Bounds on the magnetization curve of the spin-1 Heisenberg antiferromagnet on the triangle-decorated honeycomb lattice, J = (1/2, 1)

Spins 1 sit on the infinite honeycomb lattice with an extra site joined to both ends of every bond. Its 2D cell has five sites (A1, A2, B1 to B3), and A2(−1,0) is A2 shifted by (−1,0) cells. Each cell's nine bonds form two symmetry classes:
class 1, J₁ = 1/2: A1–A2, A1–A2(−1,0), A1–A2(0,−1) (original bonds, making a connected net)
class 2, J₂ = 1: A1–B1(0,−1), A1–B2, A1–B3(−1,0), A2–B1, A2–B2, A2–B3 (making a connected net)
H = Σ J Sᵢ·Sⱼ − h Σ Sᶻᵢ counts each bond once, with ħ = 1. Bound the ground-state energy per site e at every h ≥ 0, and the field h* at which all spins become polarized.

Decimal bounds and ranges are rounded outwards (lower ends down, upper ends up). Gaps come from the rounded bounds.

Let c₁, c₂ be the mean of ⟨S·S⟩ over each class, and m that of ⟨Sᶻ⟩, which by site letter is m = (2/5)m(A) + (3/5)m(B). Then e = (3/10)c₁ + (6/5)c₂ − hm. A piece with total spin T has Tᶻ ≤ T, so any rising line under its levels, plotted against T, is an operator inequality in Tᶻ. Averaged over the piece's symmetry copies, it holds for these means in any state. S₁, S₂, … are a piece's spins as listed, and a sum of spins shares its letter with its quantum number.

The bond A1–A2 has levels −2, −1, 1 at T = 0, 1, 2, so c₁ ≥ max[−2, 2m(A) − 2, 4m(A) − 3].
The bond A1–B1(0,−1) likewise gives c₂ ≥ max[−2, m(A) + m(B) − 2, 2m(A) + 2m(B) − 3].
(a) On the triangle {A1, A2, B2}, T = S₁+S₂+S₃ gives S₁·S₂ + S₁·S₃ + S₂·S₃ = (1/2)T(T+1) − 3. Its lowest level for each T is −3, −2, 0, 3 at T = 0, 1, 2, 3, and Tᶻ averages to 2m(A) + m(B). So
  c₁ + 2c₂ ≥ max[−3, 2m(A) + m(B) − 3, 4m(A) + 2m(B) − 4, 6m(A) + 3m(B) − 6].
(b) On the three-arm star {A1, B2, B1(0,−1), B3(−1,0)}, K = S₂+S₃+S₄ and T = S₁+K give S₁·K = (1/2)T(T+1) − (1/2)K(K+1) − 1. Its lowest level for each T is −2, −3, −4, −1, 3 at T = 0, 1, 2, 3, 4, and Tᶻ averages to m(A) + 3m(B). So
  3c₂ ≥ max[−4, 3m(A) + 9m(B) − 10, 4m(A) + 12m(B) − 13].

Minimizing e under these, with c₁ ≤ 1, c₂ ≤ 1, |m(A)| ≤ 1 and |m(B)| ≤ 1, gives a broken line:
h | optimal c₁, c₂ | optimal m(A), m(B) | e ≥
0 to 5/2 | −1/3, −4/3 | −2/5, 4/5 | −17/10 − (8/25)h
5/2 to 3 | 1/3, −4/3 | 0, 2/3 | −3/2 − (2/5)h
3 to 15/4 | 1/3, −7/6 | 1/6, 2/3 | −13/10 − (7/15)h
15/4 to 5 | −4/3, −1/3 | 0, 1 | −4/5 − (3/5)h
5 to 13/2 | −2/3, 1/3 | 1/2, 1 | 1/5 − (4/5)h
above 13/2 | 1, 1 | 1, 1 | 3/2 − h
As e is concave in h, and its slope is at least −1, only the corners need proof, each by a positive combination of the inequalities. For example:
  h = 0: e = (3/10)(c₁ + 2c₂) + (3/5)c₂ ≥ −9/10 − 4/5 = −17/10
  h = 15/4: e = (3/20)(c₁ + 2c₂ − 2m(A) − m(B)) + (3/20)(c₁ + 2c₂ − 4m(A) − 2m(B)) + (3/5)(c₂ − m(A) − 3m(B)) ≥ −9/20 − 3/5 − 2 = −61/20
  h = 13/2: e = (3/5)(−m(B)) + (3/10)(c₁ + 2c₂ − 6m(A) − 3m(B)) + (1/5)(3c₂ − 4m(A) − 12m(B)) ≥ −3/5 − 9/5 − 13/5 = −5

Trial states give upper bounds. In the cone state the spins have azimuth 0° at A1, 0° at A2, 180° at B1, 180° at B2, 180° at B3 in every cell, and one polar angle θ. So e ≤ −(9/10) sin²θ + (3/2) cos²θ − h cos θ, which is least at cos θ = (5/24)h, up to 1.
State 1 has A1 and A2 down and the rest up: c₁ = 1, c₂ = −1 and m = 1/5, so e ≤ −9/10 − (1/5)h.
State 2 has A1 down and the rest up: c₁ = −1, c₂ = 0 and m = 3/5, so e ≤ −3/10 − (3/5)h.
State 3 has all spins up: c₁ = 1, c₂ = 1 and m = 1, so e ≤ 3/2 − h.

The pieces are added one at a time below. Gaps are relative to 0.900, the size of the trial energy at h = 0. The last column is what the inequalities allow once e is at most the trial energy, before that is rounded.
h | e ≥ from bonds | with (a) | with (b) | e ≤ | gap | m over its saturated value
0 | −3.000 | −2.100 | −1.700 | −0.900 (state 1) | 89% | ≤ 0.58
1 | −3.200 | −2.300 | −2.020 | −1.100 (state 1) | 102% | ≤ 0.68
2 | −3.400 | −2.600 | −2.340 | −1.500 (state 2) | 93% | ≤ 0.77
3 | −3.600 | −3.000 | −2.700 | −2.100 (state 2) | 67% | 0.13 to 0.83
4 | −4.200 | −3.600 | −3.200 | −2.700 (state 2) | 56% | 0.25 to 0.92
5 | −4.800 | −4.200 | −3.800 | −3.500 (state 3) | 33% | 0.40 to 1.00
6 | −5.400 | −4.800 | −4.600 | −4.500 (state 3) | 11% | 0.70 to 1.00

Above h = 13/2 the lower bound equals the polarized state's energy, so h* ≤ 13/2. The cone is lower than that state up to h = 24/5. Small tilts εu, with u = −1, 1, 0, 0, 0 on A1, A2, B1, B2, B3, do better. As Σ(uᵢ − uⱼ)² is 12 and 6 by class, they change a cell's energy by ε²/2 times hΣSᵢuᵢ² − ΣJSᵢSⱼ(uᵢ − uⱼ)² = 2h − 12, which is negative for h < 6. So 6.000 ≤ h* ≤ 6.500.